Heat-bath dynamics of a solid-on-solid interface between two walls

Each site of an infinite chain has a height from 0 to 2. A configuration's weight has a factor 1/2 for each step of size 1, 1/4 for each step of size 2 and 4 for each site of height 0. At rate 1 each site is redrawn given all the others. Bound the generator's gap Δ in equilibrium.

All bounds are rounded outwards (lower ones down, upper ones up). The percentage width comes from the printed bounds, as does the percentage after “at least”, which is rounded down.

Minus the generator is H = Σhᵢ, with projectors hᵢ = 1 − (conditional average over site i). In each context, with a dot for that site, the odds of 0:1:2 are
64:4:1 in 0·0
16:4:1 in 0·1 1·0
4:1:1 in 0·2 2·0
4:4:1 in 1·1
1:1:1 in 1·2 2·1
1:1:4 in 2·2

Path coupling gives Δ ≥ κ if a one-site difference between two copies always heals faster, by κ, than it spreads. The difference heals at rate 1, and spreads at the total variation by which it shifts a neighbour's law. When the site beyond is 0, 1, 2, that is:
difference | either side | worst total
0/1 | 80/483, 20/63, 1/3 | 2/3
0/2 | 6/23, 3/7, 1/2 | 1
1/2 | 5/42, 2/9, 1/3 | 2/3
So κ = 1 − 1 = 0, which fails.

H² is H plus anticommutators, and only nearby ones can be negative. They obey {hᵢ,hⱼ} ≥ −c(hᵢ + hⱼ), with c the largest canonical correlation below 1 between the two sites, given the rest. The leading cases, one for each nonzero value:
context | joint weights | c²
0··0 | [[256,16,4], [16,4,1], [4,1,1]] | 933156x² − 44713x + 256 = 0, x = 0.0413
0··1 | [[64,16,4], [4,4,1], [1,1,1]] | 30429x² − 2701x + 32 = 0, x = 0.0747
0··2 | [[64,16,16], [4,4,4], [1,1,4]] | 2898x² − 337x + 4 = 0, x = 0.103
1··1 | [[16,4,1], [4,4,1], [1,1,1]] | 3969x² − 652x + 16 = 0, x = 0.134
1··2 | [[16,4,4], [4,4,4], [1,1,4]] | 378x² − 79x + 2 = 0, x = 0.180
2··2 | [[4,1,1], [1,1,1], [1,1,4]] | (36x − 1)(4x − 1) = 0, x = 1/4
So c ≤ 1/2: H² ≥ (1 − 2c)H just fails.

The transfer matrix on 0, 1, 2 is [[16,2,1], [8,4,2], [4,2,4]]/4. From 4x³ − 24x² + 30x − 9 = 0 its top eigenvalue is 4.418, with left vector (1, 0.1604, 0.09663) and right (1, 0.6418, 0.3865). Unrounded, these give P(00) = 0.79407, P(01) = 0.06370, P(02) = 0.01918, P(10) = 0.06370, P(11) = 0.02044, P(12) = 0.00616, P(20) = 0.01918, P(21) = 0.00616, P(22) = 0.00741.

Upper bounds. A test function Σₓe^(ikx)uₓ gives Δ ≤ f/S, its Dirichlet form over its variance, per site. Below, [w] is 1 where the string w occurs and 0 elsewhere. For u = height at k = 0, f sums probability × rate × |change|² over one direction of each move that contributes: 0(1→0)0 0.04494 × 64/69 × 1; 0(1→0)1 0.01442 × 16/21 × 1; 0(1→0)2 0.004342 × 2/3 × 1; 0(2→0)0 0.01123 × 64/69 × 4; 0(2→0)1 0.003605 × 16/21 × 4; 0(2→0)2 0.004342 × 2/3 × 4; 0(2→1)0 0.01123 × 4/69 × 1; 0(2→1)1 0.003605 × 4/21 × 1; 0(2→1)2 0.004342 × 1/6 × 1; 1(1→0)0 0.01442 × 16/21 × 1; 1(1→0)1 0.004627 × 4/9 × 1; 1(1→0)2 0.001393 × 1/3 × 1; 1(2→0)0 0.003605 × 16/21 × 4; 1(2→0)1 0.001157 × 4/9 × 4; 1(2→0)2 0.001393 × 1/3 × 4; 1(2→1)0 0.003605 × 4/21 × 1; 1(2→1)1 0.001157 × 4/9 × 1; 1(2→1)2 0.001393 × 1/3 × 1; 2(1→0)0 0.004342 × 2/3 × 1; 2(1→0)1 0.001393 × 1/3 × 1; 2(1→0)2 0.0004196 × 1/6 × 1; 2(2→0)0 0.004342 × 2/3 × 4; 2(2→0)1 0.001393 × 1/3 × 4; 2(2→0)2 0.001678 × 1/6 × 4; 2(2→1)0 0.004342 × 1/6 × 1; 2(2→1)1 0.001393 × 1/3 × 1; 2(2→1)2 0.001678 × 1/6 × 1. S is the Fourier sum of the covariances at all distances, and both come from unrounded values. The best few distinct bounds from each length of string, with k the best multiple of π/2 or π/3 for each u:
u | mean | covariance at distance 0, 1, … | k | S | f | Δ ≤
height | 0.156 | 0.197, 0.0504, 0.0129 | 0 | 0.3327 | 0.1714 | 0.516
[0] | 0.877 | 0.108, 0.0250, 0.00615 | 0 | 0.1744 | 0.09593 | 0.551
[2] | 0.0328 | 0.0317, 0.00634, 0.00144 | 0 | 0.0482 | 0.0286 | 0.594
[0] − [1] | 0.787 | 0.348, 0.0683, 0.0154 | 0 | 0.526 | 0.319 | 0.607
[00] | 0.794 | 0.164, 0.0885, 0.0205 | 0 | 0.3950 | 0.2475 | 0.627
[22] | 0.00741 | 0.00736, 0.00162, 0.000325 | 0 | 0.01145 | 0.01133 | 0.990
[000] | 0.719 | 0.202, 0.134, 0.0725 | 0 | 0.660 | 0.456 | 0.691
[001] | 0.0577 | 0.0544, −0.00333, −0.00333 | π/3 | 0.0557 | 0.0639 | 1.15
Optimizing u on 2, 3, 4, 5 sites (6, 18, 54, 162 parameters, 0.1 s) gives Δ ≤ 0.513, 0.508, 0.507, 0.507 at k = 0.

Lower bounds. Let εₘ be the least nonzero level of m consecutive terms with the worst fixed boundary. Terms more than 1 apart commute, so their products are ≥ 0, and ‖h‖ ≤ 1. Squaring the block and adding its translates, as Knabe did, then gives Δ ≥ (mεₘ − 1)/(m − 1). Gosset and Mozgunov's weights j(m + 1 − j) on the terms give (35/32)(ε₅ − 1/7) at m = 5. A semidefinite program also finds a γ for which H² − γH splits into positive m-term pieces and positive distant products, so Δ ≥ γ.
m | largest matrix | εₘ ≥ | that boundary | Knabe | Gosset–Mozgunov | unknowns in the program | γ | seconds
2 | 9 | 1/2 | 2…2 | none | none | 27 | 0.279 | 0.04
3 | 27 | 0.4141 | 2…2 | 0.121 | 0.158 | 324 | 0.438 | 0.1
4 | 81 | 0.4123 | 2…2 | 0.2164 | 0.252 | 3159 | 0.494 | 11
5 | 243 | 0.4285 | 2…2 | 0.285 | 0.312 | – | not run | 0.3

So 0.494 ≤ Δ ≤ 0.507, a width of 2.6% of the upper bound. The level ε₅ ≤ 0.4286, with 9.5, 25.1, 30.8, 25.1, 9.5% of its energy on successive terms, lies at least 13% below Δ: the ends put it inside the bulk gap.